Shooting with a truncated series for a Coulomb-plus-quadratic potential in two dimensions

(a) A particle in two dimensions has H = −∇² + V with V = r² − 1/r (ħ²/2m = 1). E₀ is its lowest energy. Enclose E₀ with a few terms of a Taylor series.
(b) As in (a), with V = r² − 16/r.

Bounds are rounded outwards (lower ones down, upper ones up). Gaps and percentages come from the rounded numbers as printed.

(a) The ground state has no node, so work among radial states. Here ∇²ψ = ψ″ + ψ′/r, with weight r.

Solve (H − E)Pφ = 0 by a series P = Σcₙrⁿ with c₀ = 1, and cut it off, leaving (H − E)Pφ = Rφ. If P > 0 and R ≥ 0, Barta's inequality gives E₀ ≥ E. If R ≤ 0 up to a first zero of P, then Pφ cut off there is a trial state, and E₀ ≤ E.

With E = −3/5 and φ = e^(−2r), n²cₙ = (4n − 3)cₙ₋₁ − (17/5)cₙ₋₂ + cₙ₋₄. So c₁ = 1 and c₂ = (5 − 17/5)/4 = 2/5. Stopping there,
  P = 2r²/5 + r + 1 > 0
  R = 2r⁴/5 + r³ − 9r²/25 + r/5 = (81/500)r(r − 10/9)² + 2r⁴/5 + 419r³/500 ≥ 0
so E₀ ≥ −3/5 = −0.6.

With E = −1/3 and φ = e^(−r), n²cₙ = (2n − 2)cₙ₋₁ − (2/3)cₙ₋₂ + cₙ₋₄. So c₁ = 0, c₂ = (−2/3)/4 = −1/6, c₃ = (−2/3)/9 = −2/27 and c₄ = (−4/9 + 1/9 + 1)/16 = 1/24. Stopping there,
  P = r⁴/24 − 2r³/27 − r²/6 + 1 = r(r − 2)²(r/24 + 5/54) + (1/27)(r − 5)² + 2/27 > 0
  R = r⁶/24 − 2r⁵/27 − 7r⁴/36 + 31r³/81 = r³(r − 2)²(r/24 + 5/54) + r⁴/108 + r³/81 ≥ 0
so E₀ ≥ −1/3 > −0.334.

With E = 0 and φ = e^(−3r/2), n²cₙ = (3n − 5/2)cₙ₋₁ − (9/4)cₙ₋₂ + cₙ₋₄. So c₁ = (1/2) = 1/2, c₂ = (7/4 − 9/4)/4 = −1/8 and c₃ = (−13/16 − 9/8)/9 = −31/144. Stopping there,
  P(2) = 1 + 1 − 1/2 − 31/18 < 0
  −R = 31r⁵/144 + r⁴/8 − 63r³/64 + 55r²/72 = r²(r − 1)²(31r/144 + 5/9) + r²(5/24 − 17r/192) ≥ 0 up to r = 2
so E₀ ≤ 0.

With E = −1/10 and φ = e^(−2r), n²cₙ = (4n − 3)cₙ₋₁ − (39/10)cₙ₋₂ + cₙ₋₄. So c₁ = 1, c₂ = (5 − 39/10)/4 = 11/40, c₃ = (99/40 − 39/10)/9 = −19/120 and c₄ = (−247/120 − 429/400 + 1)/16 = −2557/19200. Stopping there,
  P(3) = 1 + 3 + 99/40 − 171/40 − 69039/6400 < 0
  −R = 2557r⁶/19200 + 19r⁵/120 − 50841r⁴/64000 + 12413r³/19200 = (2557/19200)r⁴(r − 1)² + (1359/3200)r³(r − 6/5)² + 17603r⁴/192000 + 16781r³/480000 ≥ 0 up to r = 3
so E₀ ≤ −1/10 = −0.1.

So −0.334 ≤ E₀ ≤ −0.100, a gap of 12% of the kinetic energy (1.95). Numerically (uncertified) E₀ ≈ −0.2086. On the same scale the lower bounds −0.600 and −0.334 miss it by 20% and 6.4%, and the upper bounds 0.000 and −0.100 by 11% and 5.6%.

(b) With E = −256 and φ = e^(−16r), n²cₙ = (32n − 32)cₙ₋₁ + cₙ₋₄. So c₁ = 0 and c₂ = 0/4 = 0. Stopping there,
  P = 1 > 0
  R = r² ≥ 0
so E₀ ≥ −256.

With E = −2559/10 and φ = e^(−16r), n²cₙ = (32n − 32)cₙ₋₁ − (1/10)cₙ₋₂ + cₙ₋₄. So c₁ = 0, c₂ = (−1/10)/4 = −1/40 and c₃ = (−8/5)/9 = −8/45. Stopping there,
  P(2) = 1 − 1/10 − 64/45 < 0
  −R = 8r⁵/45 + r⁴/40 − 4r³/225 + 19277r²/1200 = (8/45)r³(r + 9/128)² + r²(19277/1200 − 8597r/460800) ≥ 0 up to r = 2
so E₀ ≤ −2559/10 = −255.9.

So −256.000 ≤ E₀ ≤ −255.900, a gap of 0.039% of the kinetic energy (256). Numerically (uncertified) E₀ ≈ −255.9941. On the same scale the lower bound misses it by 0.0023%, and the upper by 0.037%.